Width of the first band of the optical lattice 1.5 cos 2x

An atom on the infinite line has H = −d²/dx² + V with V = 1.5 cos 2x, of period π, in recoil units. Bound the width of band 1, counting the lowest as 1.

Bounds are rounded outwards (lower ones down, upper ones up). Percentages, and bounds on the width for this V, come from the printed numbers.

V is even, so by Floquet theory gap n lies between the levels aₙ and bₙ that grow out of cos nx and sin nx. Band 1 runs from a₀ to min(a₁, b₁), and bounding all three as below shows that these are a₀ and b₁. Adding the amplitudes gives V ≥ v = −1.5.

a₀ is the lowest level among 1, cos 2x, cos 4x, …, where
V × 1 = 1.5 cos 2x
V cos 2x = 0.75 + 0.75 cos 4x
V cos 4x = 0.75 cos 2x + 0.75 cos 6x
Twice the mean of f(H − E)g, for f and g up to cos 4x, is the matrix

  [−2E, 1.5, 0]
  [1.5, 4 − E, 0.75]
  [0, 0.75, 16 − E]

At E = −0.2658 its pivots in Gaussian elimination (exact in sign) are 0.532, 0.0333 and −0.629. As one is negative, min–max gives a₀ < −0.2658. On the omitted waves H − E ≥ q² + v − E, where q ≥ 6 is the wave number. So the Schur complement is at least the matrix minus Σ uuᵀ/(q² + v − E), with u each wave's column of couplings. For the lower bound take E = −0.2659:

omitted | u | denominator
cos 6x | (0, 0, 0.75) | 36 − 1.5 + 0.2659 = 34.7659

The entries that change are
(3, 3): 16.2659 − 0.5625/34.7659 ≈ 16.24972

The pivots become 0.532, 0.0350 and 0.172. As none is negative, a₀ ≥ −0.2659.

b₁ is the lowest level among sin x, sin 3x, sin 5x, …, where
V sin x = −0.75 sin x + 0.75 sin 3x
V sin 3x = 0.75 sin x + 0.75 sin 5x
V sin 5x = 0.75 sin 3x + 0.75 sin 7x
Up to sin 5x the matrix is

  [0.25 − E, 0.75, 0]
  [0.75, 9 − E, 0.75]
  [0, 0.75, 25 − E]

At E = 0.1861 its pivots are 0.0639, 0.0111 and −25.9. As one is negative, b₁ < 0.1861. For the lower bound take E = 0.186:

omitted | u | denominator
sin 7x | (0, 0, 0.75) | 49 − 1.5 − 0.186 = 47.314

The entries that change are
(3, 3): 24.814 − 0.5625/47.314 ≈ 24.80211

The pivots become 0.0640, 0.0249 and 2.25. As none is negative, b₁ ≥ 0.186.

So 0.4518 ≤ b₁ − a₀ ≤ 0.452. With other numbers of waves in each sector:

waves | a₀ | b₁ | uncertainty/width | time
1 | [−0.39, 0.01] | [0.173, 0.251] | 106% | 3 ms
2 | [−0.2661, −0.2638] | [0.18600, 0.18618] | 0.55% | 2 ms
3 | [−0.2658782, −0.2658760] | [0.18601631, 0.18601640] | 0.00051% | 2 ms

The width therefore lies in [0.45189231, 0.45189460], about 45% of the free value 1 − 0.

A band's Wannier function is centred on x = 0 if its two edges have the same parity, and on π/2 otherwise (Kohn, Zak). Certified with up to 24 waves, and rounded outwards:

band | bottom | top | centre
1 | a₀ ≥ −0.266 | b₁ ≤ 0.187 | π/2
2 | a₁ ≥ 1.672 | b₂ ≤ 3.954 | π/2
3 | a₂ ≥ 4.218 | b₃ ≤ 9.029 | π/2

Changing one amplitude:

amplitude of cos 2x | width of band 1
0.375 | [0.825, 0.826]
0.75 | [0.677, 0.678]
1.5 | [0.451, 0.452]
3 | [0.203, 0.204]